The transverse-field Ising model on a triakis tetrahedron, at Γ = 4

With Pauli matrices on 8 sites, H = C − Γ Σ Xᵢ and C = Σ J ZᵢZⱼ over 18 bonds:
J = 2 on 2–4, 2–6, 4–7, 6–7
J = 1 on 1–4, 2–3, 5–7, 6–8
J = −1 on 1–2, 1–7, 2–7, 2–8, 3–4, 3–6, 4–5, 4–6, 5–6, 7–8
Bound the lowest energy E₀.

Bounds are rounded outwards (lower ones down, upper ones up), and the values g(b) are rounded down before they are summed. Errors come from the printed bounds.

C is least, −22, in 2 configurations, such as {3,4,5,6} down. So −22 − 8×4 = −54 ≤ E₀ ≤ −32, the energy with every X = 1. Give each site half of its bonds' energy, of size at most ½Σ|J|. Xᵢ anticommutes with that, so E₀ ≥ −4×√(4² + 1.5²) − 4×√(4² + 4²) ≥ −39.716.

No off-diagonal element is positive, so E₀ ≥ min Hψ/ψ over configurations, for any ψ > 0 (Barta). Take ψ = r^(C/2) with r = 0.8685. If flipping site i raises C by 2bᵢ, then Hψ/ψ = Σ g(bᵢ) with g(b) = −b/2 − 4×0.8685ᵇ, which is at least −5.295 at b = 8, −4.717 at 6, −4.276 at 4, −4.121 at 3, −4.018 at 2, −3.974 at 1, −4 at 0, −4.106 at −1, −4.303 at −2, −4.606 at −3, −5.031 at −4, −6.321 at −6, −8.357 at −8. The worst configuration at each value of C:
C | configurations | down spins of the worst | Hψ/ψ
−22 | 2 | {3,4,5,6} | 4g(8) + 4g(3) ≥ −37.664
−16 | 8 | {3,4,6} | g(8) + 3g(6) + 3g(3) + g(−3) ≥ −36.415
−10 | 12 | {4,6} | 2g(6) + 2g(4) + 2g(3) + 2g(−3) ≥ −35.44
−6 | 8 | {3,4,5} | g(6) + 2g(4) + g(3) + 3g(1) + g(−8) ≥ −37.669
−4 | 32 | {1,3,5,6} | g(6) + g(3) + 2g(2) + 2g(1) + g(−1) + g(−6) ≥ −35.249
−2 | 28 | {1,2,5} | g(4) + g(3) + g(2) + g(1) + g(0) + 2g(−1) + g(−4) ≥ −33.632
0 | 32 | {1,3,4,5} | g(4) + 2g(2) + 3g(1) + g(−3) + g(−8) ≥ −37.197
2 | 52 | {2,4,6} | g(4) + 2g(1) + 2g(0) + g(−1) + g(−3) + g(−6) ≥ −35.257
4 | 48 | {1} | 3g(1) + g(0) + g(−1) + g(−2) + 2g(−4) ≥ −34.393
6 | 24 | {3,5} | 2g(1) + 2g(0) + 2g(−1) + 2g(−6) ≥ −36.802
8 | 8 | {1,3,5} | g(1) + 3g(−1) + 2g(−2) + g(−4) + g(−6) ≥ −36.25
10 | 2 | {2,4,6,7} | 4g(−1) + 4g(−4) ≥ −36.548
So Barta's bound is E₀ ≥ −37.669.

The eigenvector certifies −35.60471 ≤ E₀ ≤ −35.60470. It has mean X ≈ 0.81, and weight ≈ 0.19 on the 2 minima of C. Optimized Barta and Rayleigh bounds, with sizes counted after symmetry, and errors from that upper end relative to the 3.6047 that it gains below −32:
  log ψ ∝ C (1 parameter): −37.665 (57%) and −35.491 (3.2%)
  a weight per bond (4 parameters): −37.185 (44%) and −35.511 (2.6%)
  + ZᵢZⱼ at distance 2 (7 parameters): −36.448 (23%) and −35.578 (0.74%)
  + any function of each bᵢ (14 parameters): −35.656 (1.4%) and −35.6045 (<0.01%)
Minimizing ⟨H⟩ subject only to ⟨O†O⟩ ≥ 0 needs no enumeration. It gives −36.064 (13%; 23 moments) with O spanned by 1 and single Paulis, −36.064 (13%; 50 moments) with bond ZZ too and −35.6088 (0.11%; 260 moments, 0.2 s) with all bond strings.

The two simple lower bounds at other fields, each retuned:
Γ | anticommutation ≥ | r | Barta ≥ | E₀ ≤
0.25 | −22.12 | 0.6 | −22.24 | −22.05
1 | −23.71 | 0.716 | −23.75 | −22.90
3 | −33.42 | 0.8355 | −31.85 | −29.77
10 | −83.53 | 0.9472 | −81.93 | −80.92